Classical Heisenberg spins on the checkerboard lattice, with J₁ and J₂

The infinite checkerboard lattice consists of the integer points (x, y) with x + y odd, with metric R² = x² + y². Only symmetries that also keep the grid of points with x and y both even count. Each site has a classical unit vector S in three dimensions, and H = Σ J Sᵢ·Sⱼ, counting each pair once, with couplings labelled by symmetry class.

class | R² | example | pairs per site
1 | 2 | (1,0) to (0,1) | 2
2 | 4 | (−1,0) to (1,0) | 1

Bound the ground-state energy per site, E₀, for (J₁, J₂) = (1, 1), (3, 2), (−10, 3) and (−8, 5).

The Luttinger–Tisza method relaxes |S| = 1 on every site to ⟨|S|²⟩ = 1 on average. The energy is then a quadratic form in Fourier modes, so E₀ ≥ min λ(k), where λ is the lowest eigenvalue of Λ = ½ Σ J e^(ik·r), summed over the separations r from one sublattice to another. Here k·r = ux + vy, and the sublattices are those of (0,1) and (1,0). The nonzero upper entries are
Λ₁₁ = J₂ cos 2v
Λ₁₂ = 2J₁ cos u cos v
Λ₂₂ = J₂ cos 2u

Symmetric points of the zone, with some exact eigenvalues, are:
k₁ = (0°, 0°): J₂ − 2J₁, 2J₁ + J₂
k₂ = (90°, 0°): −J₂, J₂
k₃ = (90°, 90°): −J₂ (×2)

For (1, 1), in terms of each class's mean C = ⟨Sᵢ·Sⱼ⟩, the energy per site is E = 2C₁ + C₂ ≥ −3. A squared sum of the spins a, b, c, … of a cluster is never negative, and averaging it over the cluster's symmetry images constrains these means. Brackets give the classes of its pairs.
On the square a (0,−1), b (−1,0), c (1,0), d (0,1) [ab, ac, bd, cd in class 1; ad, bc in 2], ⟨|a + b + c + d|²⟩ = 4 + 8C₁ + 4C₂, so L₁ = 1 + 2C₁ + C₂ ≥ 0. So E + 1 = L₁ ≥ 0.
In floating point, λ = −1, −1, −1 at the symmetric points. The least found is −1, at every k sampled.
Collinear spins at azimuth k·r + φ on the site at r (one φ for each sublattice), with k = (0°, 0°), φ = (0°, 180°), all at polar angle 90° (as whenever none is given), have C = (−1, 1) and E = −1. So E₀ = −1. Relative to the size of the upper bound, the gaps were 200% (bonds) and 0 (squares). The lower bound used only ⟨|S|²⟩ = 1, so it holds for every mode. The uniform mode has eigenvalue 3, so at magnetization M, E ≥ −1 + 4M², and a field h ≥ 8, which adds −hM, saturates the spins.

For (3, 2), E = 6C₁ + 2C₂ ≥ −8. Better, E + 4 = 2L₁ + 2(1 + C₁) ≥ 0.
Here λ = −4, −2, −2 at the symmetric points. The least found is −4, at k₁.
Collinear spins with k = (0°, 0°), φ = (0°, 180°) have C = (−1, 1) and E = −4. So E₀ = −4. The gaps were 100% (bonds) and 0 (squares).

For (−10, 3), E = −20C₁ + 3C₂ ≥ −23.
On the right triangle a (−1,0), b (1,0), c (0,1) [ac, bc in 1; ab in 2], ⟨|2c − a − b|²⟩ = 6 − 8C₁ + 2C₂, so L₂ = 3 − 4C₁ + C₂ ≥ 0. So E + 17 = 3L₂ + 8(1 − C₁) ≥ 0.
Here λ = −17, −3, −3 at the symmetric points. The least found is −17, at k₁.
Collinear spins with k = (0°, 0°), φ = (0°, 0°) have C = (1, 1) and E = −17. So E₀ = −17. The gaps were 35% (bonds) and 0 (squares).

For (−8, 5), E = −16C₁ + 5C₂ ≥ −21.
On the sites of L₁, ⟨|b + c − a − d|²⟩ = 4 − 8C₁ + 4C₂, so L₃ = 1 − 2C₁ + C₂ ≥ 0. So E + 11 = 5L₃ + 6(1 − C₁) ≥ 0.
Here λ = −11, −5, −5 at the symmetric points. The least found is −11, at k₁.
Collinear spins with k = (0°, 0°), φ = (0°, 0°) have C = (1, 1) and E = −11. So E₀ = −11. The gaps were 91% (bonds) and 0 (squares).